One electron on the bare nuclei of C₂H₇P (SMILES CCP)

The 10 nuclei of C₂H₇P are fixed by this idealized Z-matrix, in bohr and degrees:
C1
C2 C1 2.85
P3 C2 3.5 C1 112
H4 C1 2.05 C2 110 P3 180
H5 C1 2.05 C2 112 P3 60
H6 C1 2.05 C2 112 P3 −60
H7 C2 2.05 C1 110 H4 −60
H8 C2 2.05 C1 110 H4 60
H9 P3 2.65 C2 98 C1 −50
H10 P3 2.65 C2 98 C1 50
One nonrelativistic electron in ℝ³ has H = −½Δ − Σ Zᵢ/rᵢ in atomic units. We enclose the deepest levels of this ion, C₂H₇P³³⁺.

Bounds are rounded outwards (lower ones down, upper ones up). Percentages come from the printed numbers.

Near a nucleus Z, the other 9 attract by Φ + U₁ + U₂ + …, where the multipole Uₗ has the angular mean square (Mₗrˡ)²/(2l+1), so M₁ is the field. Its 1s level should be near e = −Z²/2 − Φ. Distances are shown rounded, but all sums use them unrounded.
P3: Φ = 6/5.28 + 6/3.5 + 1/7.10 + 2×1/5.68 + 2×1/4.57 + 2×1/2.65 ≈ 4.537, so e ≈ −117.037. The fields, 0.49 from C2, 0.22 from C1, 0.14 from H9, 0.14 from H10 and 5 more, combine to M₁ = 0.846; M₂ = 0.136 and M₃ = 0.060.

Cutting space into disjoint balls and their exterior, with Neumann conditions, lowers every level. For a nucleus alone in a ball of radius d, the slopes of hydrogen's regular s and p solutions at Zd give floors, in units of Z²: P (d = 1) has its first two levels above −0.501×225 and −0.126×225; C (d = 0.8) has no level under −0.509×36; H (d = 0.6) has no level under −2.557. In P3's ball the others attract by at most Σ Z/(distance − 1) ≈ 6/4.28 + 6/2.5 + 1/6.10 + 2×1/4.68 + 2×1/3.57 + 2×1/1.65, which rounds up to 6.2. The exterior's potential is harmonic, so it is lowest on some ball's surface. For each ball, here are that attraction, the floors under its first two levels, and the floor under the potential on its surface.
ball | others | first | second | surface
C1 | 9.8 | −28.2 | – | −17.3
C2 | 11.6 | −30.0 | – | −19.1
P3 | 6.2 | −119.0 | −34.6 | −21.2
H9 (the worst H) | 11.3 | −13.9 | – | −13.0
So at most one level lies under ρ = −34.6, set by P3's second level, and the ground energy is at least −119, against −578 for the united atom. The balls tried give no ρ a full hartree above the 1s levels of C, so those aren't enclosed.

With that count, Temple's lower bound lies about σ²/(−34.6 − e) under the energy of a trial function with variance σ². A plain 1s has σ² ≈ M₁²/Z² + 9M₂²/2Z⁴ + 45M₃²/Z⁶. The factor 1 + Σ Uₗ(1/(lZ²) + r/((l+1)Z)), over l ≤ L, cancels those multipoles and gains about 9M₁²/4Z⁴ + 15M₂²/2Z⁶ + 525M₃²/8Z⁸.
P3: σ² ≈ 0.846²/225 + 0.136²/11250 + 0.060²/253125 ≈ 0.0032, and with every remainder bounded it is at most 0.0032, costing 0.0032/82.4 = 3.9×10⁻⁵. Polarizing gains 3.2×10⁻⁵ + 1.2×10⁻⁸ + 9.2×10⁻¹¹, and leaves σ² ≤ 1.8×10⁻⁶, 2.3×10⁻⁸, 7.5×10⁻⁹ for L = 1, 2, 3.

Temple's and Ritz's bounds take 80 ms of interval arithmetic. The table has the level's enclosure without polarization, its widths before rounding as L grows, and the best enclosure.
level | near | L=0 | widths at L=1, 2, 3 | best | width/Φ
1 | P3 | [−117.036854, −117.036814] | 2×10⁻⁸, 3×10⁻¹⁰, 9×10⁻¹¹ | [−117.036846133, −117.036846131] | 4×10⁻⁸%

To more digits P3's e is in [−117.0368143, −117.0368142], so level 1 lies between 3.18×10⁻⁵ and 3.20×10⁻⁵ below it. The balls' −119 was 1.7% too low.